Entropy of the hard-core lattice gas on the NiAs net

The infinite NiAs net has sites A, B, C and D in each cell (x,y,z). The bonds are A–B, A–B(1,0,0), A–B(0,1,0), A–D(0,0,−1), A–D(1,0,−1), A–D(0,1,−1), B–C, B–C(1,0,0), B–C(0,1,0), C–D, C–D(−1,0,0), C–D(0,−1,0) and their translates, where a bare letter means cell 0. Each site holds n = 0 or 1 particles. The Boltzmann weight has a factor (1 − nᵢnⱼ) for each bond. Z sums these weights on a box of N sites with free boundaries. Bound p = lim (ln Z)/N, the entropy per site.

Bounds are rounded outwards (lower ones down, upper ones up), and the gaps between them come from the printed numbers.

Give the states 0, 1 independent probabilities (1, 0) on A and C; (1/2, 1/2) on B and D, which breaks no exclusion. No state has an entropy above p, so p ≥ 0.3465.

Order the sites by z, then y, then x, then letter, and write the weight as a product of one factor W per site, which depends on that site and on a few earlier ones, its shield. Summing over the last site turns its W into a number R(shield), and so on backwards, so each site multiplies Z by between min R and max R. Moving a positive factor from some sites in one W to their translates in another leaves p unchanged, and can make R more even. Each site is numbered 0, and its shield 1, 2, … is the first k of its list, but always includes those before the semicolon, with which it interacts.
A: D(0,1,−1), D(1,0,−1), D(0,0,−1); A(−1,0,0), A(1,−1,0), A(0,−1,0), D(1,−1,0), D(1,1,−1), B(1,−1,0), D(−1,0,0)
B: A, A(−1,0,0), A(0,−1,0); D(−1,0,0), D(1,−1,0), D(0,−1,0), B(−1,0,0), B(1,−1,0), B(0,−1,0), A(1,−1,0)
C: B, D(−1,0,0), B(−1,0,0), D(0,−1,0), B(0,−1,0); D(1,−1,0), B(1,−1,0), A, A(−1,0,0), A(1,−1,0)
D: C; D(1,−1,0), B, D(−1,0,0), D(0,−1,0), B(1,−1,0), A, A(−1,0,0), A(1,−1,0), D(2,−1,0)
States that break an exclusion within the shield cannot occur, and are left out.

With nothing moved, only the sites that interact with site 0 matter.
A: W = (1 − n₀n₁)(1 − n₀n₂)(1 − n₀n₃), so R(000) = 2, and otherwise R = 1.
B: W = (1 − n₀n₁)(1 − n₀n₂)(1 − n₀n₃), so R(000) = 2, and otherwise R = 1.
C: W = (1 − n₀n₁)(1 − n₀n₂)(1 − n₀n₃)(1 − n₀n₄)(1 − n₀n₅), so R(00000) = 2, and otherwise R = 1.
D: W = (1 − n₀n₁), so R(0) = 2, R(1) = 1.
Hence 1 × 1 × 1 × 1 ≤ e^(4p) ≤ 2 × 2 × 2 × 2, and 0.000 ≤ p ≤ 0.694.

At k = 1, move factors from 1 of B to 0 of A; 2 of B to 0 of A; 3 of B to 0 of A and 1 of D to 0 of C.
A: W = (1 − n₀n₁)(1 − n₀n₂)(1 − n₀n₃) · (3/4)^(3n₀), so R(000) = 1 + 27/64 = 91/64, and otherwise R = 1.
B: W = (1 − n₀n₁)(1 − n₀n₂)(1 − n₀n₃) · (4/3)^(n₁ + n₂ + n₃), so R(000) = 2, R(001) = R(010) = R(100) = 4/3, R(011) = R(101) = R(110) = 16/9, R(111) = 64/27.
C: W = (1 − n₀n₁)(1 − n₀n₂)(1 − n₀n₃)(1 − n₀n₄)(1 − n₀n₅) · (1/2)^n₀, so R(00000) = 1 + 1/2 = 3/2, and otherwise R = 1.
D: W = (1 − n₀n₁) · 2^n₁, and R = 2 always.
Hence 1 × 4/3 × 1 × 2 ≤ e^(4p) ≤ 91/64 × 64/27 × 3/2 × 2, and 0.245 ≤ p ≤ 0.579.

Next, arbitrary moved factors are optimized for each side separately, the lower one by a local search. The upper bound is then the Markov entropy decomposition, which replaces the entropy per site by that of a site given its shield. Gaps are relative to Δ ≈ 0.368, the midpoint of the best bounds.
k | shield states | p ≥ | p ≤ | gap/Δ | time
1 | 50 | 0.346 | 0.482 | 37% | 0.3 s
2 | 52 | 0.350 | 0.460 | 30% | 0.3 s
3 | 54 | 0.350 | 0.447 | 26% | 0.4 s
4 | 70 | 0.350 | 0.428 | 21% | 0.4 s
6 | 194 | 0.356 | 0.399 | 12% | 0.6 s
8 | 552 | 0.356 | 0.387 | 8.4% | 2 s
10 | 1,392 | 0.356 | 0.380 | 6.5% | 6 s

The table's lower bounds first beat the product state's at k = 2. The Bethe approximation, 0.3576, is not excluded by the bounds. At k = 8, the upper bound is 0.694 with nothing moved, 0.482 with one-site factors, 0.411 with pairs, 0.391 with triples and 0.387 with four-site factors, as with all factors.

The local distribution that attains the k = 10 upper bound has, uncertified, ⟨nᵢ⟩ = 0.225, against 0.250 in the product state. With an added weight w^(nᵢ) for each site, w = 2/3 gives p ≤ 0.297 and w = 3/2 gives p ≤ 0.481. As p is convex in ln w, with slope ⟨nᵢ⟩, chords to p ≥ 0.356 prove 0.14 ≤ ⟨nᵢ⟩ ≤ 0.31, averaged over sites.